Choosing N-representability conditions beyond P, Q and G: 7 electrons in 7 orbitals of Cl···Cl···NO with Cl1 3.24 Å from Cl2 and 1.83 Å from N

The reacting complex Cl···Cl···NO, with Cl1 3.24 Å from Cl2 and 1.83 Å from N, in a straight line. It lies in the xy plane. Bond lengths in Å: N–O 1.20. We keep 7 electrons in 7 localized ROHF/6-31G orbitals of the doublet, and freeze the other 42. Filled in the mean field: 1 = σ(Cl1–N), 2 = πz(N–O), 3 = p(O). Half filled: 4 = p(Cl2). Empty: 5 = πz*(N–O), 6 = σ*(Cl1–N), 7 = outer p(O). Outer orbitals lie beyond the valence shells.

H = Σ h_pq E_pq + ½ Σ (pq|rs)(E_pq E_rs − δ_qr E_ps), where E_pq = a_p†a_q + b_p†b_q, and a and b annihilate up and down electrons. Our bounds are for this finite model, defined by these rounded integrals, with h_pq = h_qp, (pq|rs) = (qp|rs) = (rs|pq) and all others zero. Repulsion integrals under 12 were replaced by their mean field. All energies are in millihartree.
h11 = −2824, h22 = −3182, h33 = −3221, h44 = −1249, h55 = −2832, h66 = −2367, h77 = −1628, h13 = 199, h14 = −63, h16 = 381, h17 = 5, h25 = 174, h34 = −44, h36 = 150, h37 = 449, h46 = 106, h67 = −68
(11|11) = 569, (11|22) = 364, (11|33) = 308, (11|44) = 140, (11|55) = 413, (11|66) = 519, (11|77) = 285, (22|22) = 575, (22|33) = 565, (22|44) = 101, (22|55) = 565, (22|66) = 399, (22|77) = 477, (33|33) = 758, (33|44) = 101, (33|55) = 518, (33|66) = 353, (33|77) = 616, (44|44) = 540, (44|55) = 106, (44|66) = 141, (44|77) = 98, (55|55) = 599, (55|66) = 452, (55|77) = 442, (66|66) = 522, (66|77) = 315, (77|77) = 549
(13|13) = 12, (15|15) = 14, (16|16) = 157, (23|23) = 24, (25|25) = 193, (35|35) = 17, (36|36) = 49, (37|37) = 135, (56|56) = 19, (67|67) = 19
(11|14) = 22, (11|16) = −36, (11|17) = 19, (11|25) = 93, (11|36) = 55, (11|37) = −18, (11|46) = −15, (11|67) = −16, (22|13) = −29, (22|14) = 17, (22|16) = −113, (22|25) = −54, (22|34) = 13, (22|36) = −49, (22|37) = −112, (22|46) = −20, (22|67) = 26, (33|13) = −16, (33|14) = 13, (33|16) = −73, (33|17) = −12, (33|25) = −162, (33|34) = 22, (33|36) = −120, (33|37) = −189, (33|46) = −18, (33|67) = 64, (44|14) = −19, (44|16) = 26, (44|46) = 23, (55|13) = −34, (55|14) = 20, (55|16) = −138, (55|25) = 18, (55|36) = −25, (55|37) = −102, (55|46) = −22, (55|67) = 12, (66|13) = −18, (66|14) = 21, (66|16) = −76, (66|17) = 21, (66|25) = 89, (66|36) = 42, (66|37) = −39, (66|46) = −18, (66|67) = −14, (77|13) = −14, (77|16) = −59, (77|25) = −122, (77|34) = 17, (77|36) = −90, (77|37) = −124, (77|46) = −15, (77|67) = 43
(12|56) = −12, (13|16) = 39, (13|25) = −15, (15|56) = −15, (16|25) = −52, (16|37) = 18, (16|46) = 12, (16|67) = 15, (17|25) = 15, (23|35) = −18, (25|36) = 73, (25|37) = 70, (25|67) = −40, (36|37) = 50, (36|67) = −22, (37|67) = −40

How cheaply can we bound the energy E of the lowest doublet to within 0.3? The variational 2-RDM (two-electron reduced density matrix) lower bound, or bootstrap, is a semidefinite program. Its unknowns are the one- and two-body moments (expectation values), and it minimizes ⟨H⟩ under conditions that the true state meets. The moments that it finds, the minimizer, need not be those of any state. They can be taken real, and averaged over spin rotations and the changes of orbitals' signs that leave H unchanged. For an open shell, averaging over rotations makes the program smaller but the bound weaker. We start with the sum rules ⟨N⟩ = 7, ⟨E_pq N⟩ = 7⟨E_pq⟩ and ⟨S²⟩ = ¾, and with ⟨O†O⟩ ≥ 0 for every O that removes two electrons (the P condition), adds two (Q) or moves one (G). At each step we try further conditions, going on to larger ones, up to a limit, if none gains much. We shortlist them by their results, and from that list keep the cheapest that meets the target, or else the cheapest that gains at least two thirds as much as the best.

For orbital 1, say, α1 = a1†a1, β1 = b1†b1, α1′ = 1 − α1, n1 = E11, m1 = 2 − n1, S1 is its spin, and z1, s1 and d1 project on zero, single and double occupation. A configuration lists the number of electrons in each orbital. The upper bound comes from a trial state, here the lowest doublet eigenvector, at −12344.336. Its main configurations, with their weights rounded down, are 2221000 91.3%, 2021200 4.2%, 0221020 1.6%, 2111110 1.0%, 1121110 0.29%, 2111101 0.21%. Numbers are computed in floating point unless they are called proved. Proved bounds are rounded outwards. Unproved energies and gains can be off by 1 in their last digit, as we round them so that they add up. Working uses the printed numbers, an expectation value given without working uses the unrounded moments, and a 0 may be a small number rounded.

Step 1. P, Q and G give −12351.893, which leaves a gap of 7.557. We show a few of the moments, rounded, in units of 10⁻⁴. We mostly pick ones that differ a lot from the trial state's, or that a test below depends on.
moment | meaning | trial state | minimizer
z1 | σ(Cl1–N) empty | 177 | 211
z2 | πz(N–O) empty | 444 | 472
S1·S4 | spin correlation of σ(Cl1–N) and p(Cl2) | 0 | −201
S2·S4 | spin correlation of πz(N–O) and p(Cl2) | 0 | 249
S4·S6 | spin correlation of p(Cl2) and σ*(Cl1–N) | −1 | −258
E73² | a pair from p(O) to outer p(O) | −947 | −1181
E62E53 | electrons from πz(N–O) to σ*(Cl1–N) and from p(O) to πz*(N–O) | 1073 | 1427
Against the trial state, the minimizer changes the terms of H that move no electrons by +11.74. Among the others, it saves most on moving two electrons from πz(N–O) and p(O) to πz*(N–O) and σ*(Cl1–N) (−4.35), then a pair from p(O) to outer p(O) (−3.16), then a pair from σ(Cl1–N) to σ*(Cl1–N) (−2.52).

Erdahl's T1 condition is ⟨O†O + OO†⟩ ≥ 0 for any sum O of products of three annihilators. The three-body terms cancel. T2 is like T1, but for products of a creator followed by two annihilators. The negative eigenvalues of the whole T1 matrix, over spin orbitals, add up to −3625 in those units, with most weight on products of the orbitals 245 (15%), 146 (14%), 156 (8%) and 237 (7%). Those of T2 add up to −14392, led by 2†24 (4%), 4†25 (4%), 4†16 (3%) and 1†14 (3%).

To find the numbered tests, we scan thousands of simple inequalities at the minimizer, and pick a few that it breaks, favouring short ones with a large estimated gain.

(1) The spin of σ(Cl1–N) can't pair fully with πz(N–O) and p(Cl2) at once. They have spin j ≤ 1, and its product with a spin ½ is at least −(j + 1)/2. So S1·(S2 + S4) ≥ −s1.
⟨s1 + S1·S2 + S1·S4⟩ = 56 + (−34) + (−201) = −179, which is impossible. The trial state gives 45.

(2) X = α4 + α6 − α1′ takes integer values, so X(X − 1) ≥ 0.
⟨½X(X − 1)⟩ = ⟨α1′ − α1′α4 − α1′α6 + α4α6⟩ = 239 − 202 − 237 + 83 = −117, which is impossible. The trial state gives 48. Mixing in 117/165 ≈ 71% of the trial state would repair it, so alone it can close at most that much of the gap.

(3) The spin of p(Cl2) can couple to πz(N–O) only while that holds one electron, and S2·S4 is −¾ in a singlet and ¼ in a triplet. So S2·S4 ≤ ¼ s2.
⟨¼ s2 − S2·S4⟩ = ¼(217) − 249 ≈ −195, which is impossible. The trial state gives 44.

T2′ extends T2 by letting each of its two squares add its own single annihilators, on any of the same orbitals, to O. Braces limit O to some orbitals. Three sets in braces give the orbitals for each of O's three factors. We can ask that a few orbitals have a positive reduced density matrix, with only the electron numbers and spins that the other orbitals can complete. Its higher moments are new unknowns, shared with any other condition on those orbitals.
A condition's cost is its number of Lagrange multipliers: one for an equation or inequality, and r(r + 1)/2 for each spin block with r rows, which makes 3724 for P, Q and G. Its least eigenvalue is that of its matrix at the current minimizer, in the moments' units, with a row for each distinct product of operators. Its gain is the rise in the bound when we add it and solve again. A density matrix has a row for each allowed state. Higher moments are chosen to make the least eigenvalue as large as possible, even where kept conditions share them.
To search for good orbitals for a type of condition, we estimate the gains of many choices, solve with up to three of the most promising, and list the best. Other candidates may just take the orbitals of a numbered test. In all we solve with 30 conditions, and list 12. From a long list like this one we also drop some at random, but never the best of all.
condition | cost | least eigenvalue | gain
(2) alone | 1 | – | 0.215
density matrix of {2,4} | 15 | −97 | 0.087
T1 on {1,4,6} | 37 | −118 | 0.407
(3) for every choice of orbitals | 42 | – | 0.203
density matrix of {1,4,6} | 105 | −7.5 | 0.486
density matrix of {1,2,4} | 105 | −24 | 0.147
(1) for every choice of orbitals | 105 | – | 0.247
T2′ on {1,6}†{4}{1,4,6} | 146 | −120 | 0.358
T1 on {1,3,4,6,7} | 875 | −122 | 2.134
T2 on {2,5}†{1,3,6}{1,3,4,6,7} | 1074 | −119 | 1.626
T1 on {1,5,7}{2,5,6}{3,4,5} | 1291 | −275 | 1.081
T2′ on {2,4,5}†{1,6}{1,3,6,7} | 1395 | −115 | 1.285
We keep T1 on {1,3,4,6,7}, and the gap falls to 5.423.

Step 2.
moment | meaning | trial state | minimizer
d5 | πz*(N–O) doubly occupied | 447 | 498
S2·S4 | spin correlation of πz(N–O) and p(Cl2) | 0 | 200
S4·S5 | spin correlation of p(Cl2) and πz*(N–O) | 0 | −94
E21E65 | electrons from σ(Cl1–N) to πz(N–O) and from πz*(N–O) to σ*(Cl1–N) | 216 | 445
E62E53 | electrons from πz(N–O) to σ*(Cl1–N) and from p(O) to πz*(N–O) | 1073 | 1406

The negative eigenvalues of T1 add up to −1795, led by 245 (16%), 156 (15%), 237 (12%) and 126 (5%). Those of T2 add up to −8155, led by 2†24 (5%), 2†16 (5%), 4†25 (4%) and 2†25 (3%).

(4) X = α2′ + α4 + β5 − β2′ − α5 takes integer values, so X(X − 1) ≥ 0.
⟨½X(X − 1)⟩ = ⟨β2′ + α5 − α2′β2′ + α2′α4 − β2′α4 − α2′α5 + β2′α5 + α2′β5 − β2′β5 − α4α5 + α4β5 − α5β5⟩ = 573 + 596 − 480 + 226 − 359 − 573 + 482 + 482 − 573 − 279 + 342 − 498 = −61, which is impossible. The trial state gives 2.5.

(5) This tests the amplitude for moving two electrons from σ(Cl1–N) and πz*(N–O) to πz(N–O) and σ*(Cl1–N) with the T2 operators u = b5†a2a5, v = b2†a2a5 and w = b6†a1a5, writing (u,v) for ⟨u†v + vu†⟩.
(u,u) = ⟨α2α5β5′ + α2′α5′β5⟩ = ⟨α5 − α2′α5 + α2′β5 − α5β5⟩ = 596 − 573 + 482 − 498 = 7
(v,v) = ⟨α2β2′α5 + α2′β2α5′⟩ = ⟨α2′ − α2′β2′ − α2′α5 + β2′α5⟩ = 573 − 480 − 573 + 482 = 2
(w,w) = ⟨α1α5β6′ + α1′α5′β6⟩ = ⟨α5 − α1′α5 + α1′β6 − α5β6⟩ = 596 − 69 + 207 − 93 = 641
(u,v) = ⟨b5†b2α2′ − b5†b2α5⟩ = −69 − (−75) = 6
(u,w) = ⟨−a2†b6†b5a1⟩ = −92
(v,w) = ⟨−a2†b6†b2a1⟩ = 20
For O = 7u − 5v + w, (O,O) = 49(7) + 25(2) + 641 − 70(6) + 14(−92) − 10(20) = −874, which is impossible. The trial state gives 366.

Doublet or quartet limits O to that spin.
We solve with 18 conditions, and list 10.
condition | cost | least eigenvalue | gain
(5) with any coefficients | 6 | −13 | 0.153
density matrix of {2,4,5} | 105 | −20 | 0.099
(4) for every choice of orbitals | 105 | – | 0.054
quartet T1 on {2,3,4,5,6,7} | 210 | −30 | 0.330
density matrix of {1,2,5,6} | 943 | −1.3 | 0.859
density matrix of {1,3,6,7} | 943 | −0.70 | 0.929
doublet T1 on {2,5}{1,3,5,6}{1,3,5,6,7} | 946 | −57 | 1.287
T2 on {2,5}†{1,3,6}{1,3,4,6,7} | 1074 | −52 | 0.592
T1 on {2,5}{1,3,5,6}{1,3,5,6,7} | 1082 | −57 | 1.376
T2′ on {2,5}†{2,5}{1,3,6,7} | 1126 | −57 | 0.606
We keep the density matrix of {1,3,6,7}, and the gap falls to 4.494.

Step 3.
moment | meaning | trial state | minimizer
z2 | πz(N–O) empty | 444 | 482
S2·S4 | spin correlation of πz(N–O) and p(Cl2) | 0 | 185
S4·S6 | spin correlation of p(Cl2) and σ*(Cl1–N) | −1 | −82
E52² | a pair from πz(N–O) to πz*(N–O) | −4007 | −4154
E21E65 | electrons from σ(Cl1–N) to πz(N–O) and from πz*(N–O) to σ*(Cl1–N) | 216 | 450

The negative eigenvalues of T1 add up to −1546, led by 245 (20%), 156 (14%), 237 (12%) and 256 (5%). Those of T2 add up to −7119, led by 2†24 (5%), 2†16 (5%), 4†25 (4%) and 5†25 (4%).

(6) This tests the amplitude for moving two electrons from σ(Cl1–N) and πz*(N–O) to πz(N–O) and σ*(Cl1–N) with the T2 operators u = b2†a2a5, v = b1†a2a6 and w = b3†a3a5.
(u,u) = ⟨α2β2′α5 + α2′β2α5′⟩ = ⟨α2′ − α2′β2′ − α2′α5 + β2′α5⟩ = 573 − 482 − 573 + 484 = 2
(v,v) = ⟨β1′α2α6 + β1α2′α6′⟩ = ⟨α2′ − β1′α2′ + β1′α6 − α2′α6⟩ = 573 − 79 + 202 − 85 = 611
(w,w) = ⟨α3β3′α5 + α3′β3α5′⟩ = ⟨α3′ − α3′β3′ − α3′α5 + β3′α5⟩ = 163 − 68 − 81 + 61 = 75
(u,v) = ⟨−a6†b2†b1a5⟩ = −93
(u,w) = ⟨−a2†b3†b2a3⟩ = 18
(v,w) = 0
For O = 8u + v − w, (O,O) = 64(2) + 611 + 75 + 16(−93) − 16(18) − 2(0) = −962, which is impossible. The trial state gives 357. So alone it can close at most 962/1319 ≈ 73% of the gap.

A triangle inequality says that the probabilities of an occupation pattern on three spin orbitals and of its opposite have a nonnegative sum.
We solve with 14 conditions, and list 9.
condition | cost | least eigenvalue | gain
(6) alone | 1 | – | 0.093
(6) with any coefficients | 6 | −15 | 0.093
quartet T1 | 630 | −29 | 0.498
all triangle inequalities | 728 | −36 | 0.068
density matrix of {1,2,5,6} | 943 | −1.3 | 0.760
T1 on {2,5}{1,3,5,6}{1,3,5,6,7} | 1082 | −56 | 0.944
quartet T2 on {1,2,3,5,6} | 1275 | −44 | 0.777
doublet T1 on {2,5}{4,5,6,7}{1,2,3,5,7} | 1485 | −161 | 0.943
T1 on {2,5}{1,2,5,7}{3,4,5,6,7} | 1516 | −162 | 1.169
We keep T1 on {2,5}{1,3,5,6}{1,3,5,6,7}, and the gap falls to 3.550.

Step 4.
moment | meaning | trial state | minimizer
m2n5 | holes in πz(N–O) times electrons in πz*(N–O) | 1951 | 2112
S2·S4 | spin correlation of πz(N–O) and p(Cl2) | 0 | 89
S4·S6 | spin correlation of p(Cl2) and σ*(Cl1–N) | −1 | −98
E52² | a pair from πz(N–O) to πz*(N–O) | −4007 | −4171
E52E63 | electrons from πz(N–O) to πz*(N–O) and from p(O) to σ*(Cl1–N) | −1980 | −2103
Against the trial state, the minimizer changes the terms of H that move no electrons by +7.51. Among the others, it saves most on moving a pair from πz(N–O) to πz*(N–O) (−3.15), then two electrons from πz(N–O) and p(O) to πz*(N–O) and σ*(Cl1–N) (−1.79), then two electrons from σ(Cl1–N) and πz(N–O) to πz*(N–O) and σ*(Cl1–N) (−1.40).

The negative eigenvalues of T1 add up to −879, led by 245 (17%), 237 (16%), 156 (11%) and 445 (10%). Those of T2 add up to −3771, led by 5†25 (5%), 2†35 (5%), 4†25 (4%) and 5†37 (3%).

(7) This tests the amplitude for moving two electrons from πz(N–O) and πz*(N–O) to p(Cl2) and outer p(O) with the T2 operators u = a4†a2a5 and v = b2†a2b7.
(u,u) = ⟨α2α4′α5 + α2′α4α5′⟩ = ⟨α5 + α2′α4 − α2′α5 − α4α5⟩ = 581 + 257 − 571 − 297 = −30, which is already impossible
(v,v) = ⟨α2β2′β7 + α2′β2β7′⟩ = ⟨α2′ − α2′β2′ − α2′β7 + β2′β7⟩ = 572 − 480 − 29 + 29 = 92
(u,v) = ⟨a4†b7†b2a5⟩ = 9
For O = 7u − v, (O,O) = 49(−30) + 92 − 14(9) = −1504, which is impossible. The trial state gives 199.

We solve with 28 conditions, and list 12.
condition | cost | least eigenvalue | gain
(7) alone | 1 | – | 0.051
T1 on {2,5}{4,6}{3,4,5} | 246 | −75 | 0.428
density matrix of {2,3,4,5} | 943 | −1.9 | 0.517
T1 on {2,5}{1,2,5,7}{3,4,5,6,7} | 1516 | −82 | 0.493
T1 on {1,2,3,4,5,6} | 2695 | −81 | 0.564
T2 on {2,4,5,6}†{2,5}{1,2,3,4,6} | 3592 | −85 | 0.507
doublet T1 | 6328 | −82 | 0.823
all of T1 | 6958 | −82 | 0.849
T2 on {2,4,5,6}†{1,2,3,4}{2,4,5,6} | 7706 | −88 | 0.518
T2′ on {2,3,4,5,6} | 10455 | −146 | 0.528
quartet T2 | 10878 | −32 | 0.850
T2 on {1,2,3,4,5,6,7}†{1,3,4,5}{2,4,5,6} | 23492 | −92 | 0.728
We keep doublet T1, and the gap falls to 2.727.

In one more step we solve with 3 conditions, but the one that we would keep narrows the gap by only 8%. We stop without it.

These four additions cost 9228, and fall short of the target. Leaving out each addition in turn would lose 0.017, 0.415, 0.030 and 0.823. For comparison, P, Q and G would leave 3.074 with all of T1 at a cost of 6958, or 0.411 with all of T2′ at a cost of 74781.

For the member of the multiplet with Sz = S, which S₊ annihilates, instead of the average over rotations, P, Q and G alone would cost 10675 and leave an energy gap of 6.457.

For the conditions that we kept, the Lagrange multipliers write H as a constant plus terms with nonnegative expectation values (a sum-of-squares certificate, too long to print). Rounding them and the trial state, checking in exact arithmetic and rounding the result outwards proves −12347.064 ≤ E ≤ −12344.335.
Evaluating the certificate in the trial state shows where the remaining gap is, rounded so as to add up: 0.063 in P, 0.170 in Q, 1.682 in G, 0.022 in T1 on {1,3,4,6,7}, 0.130 in the density matrix of {1,3,6,7}, 0.049 in T1 on {2,5}{1,3,5,6}{1,3,5,6,7} and 0.611 in doublet T1.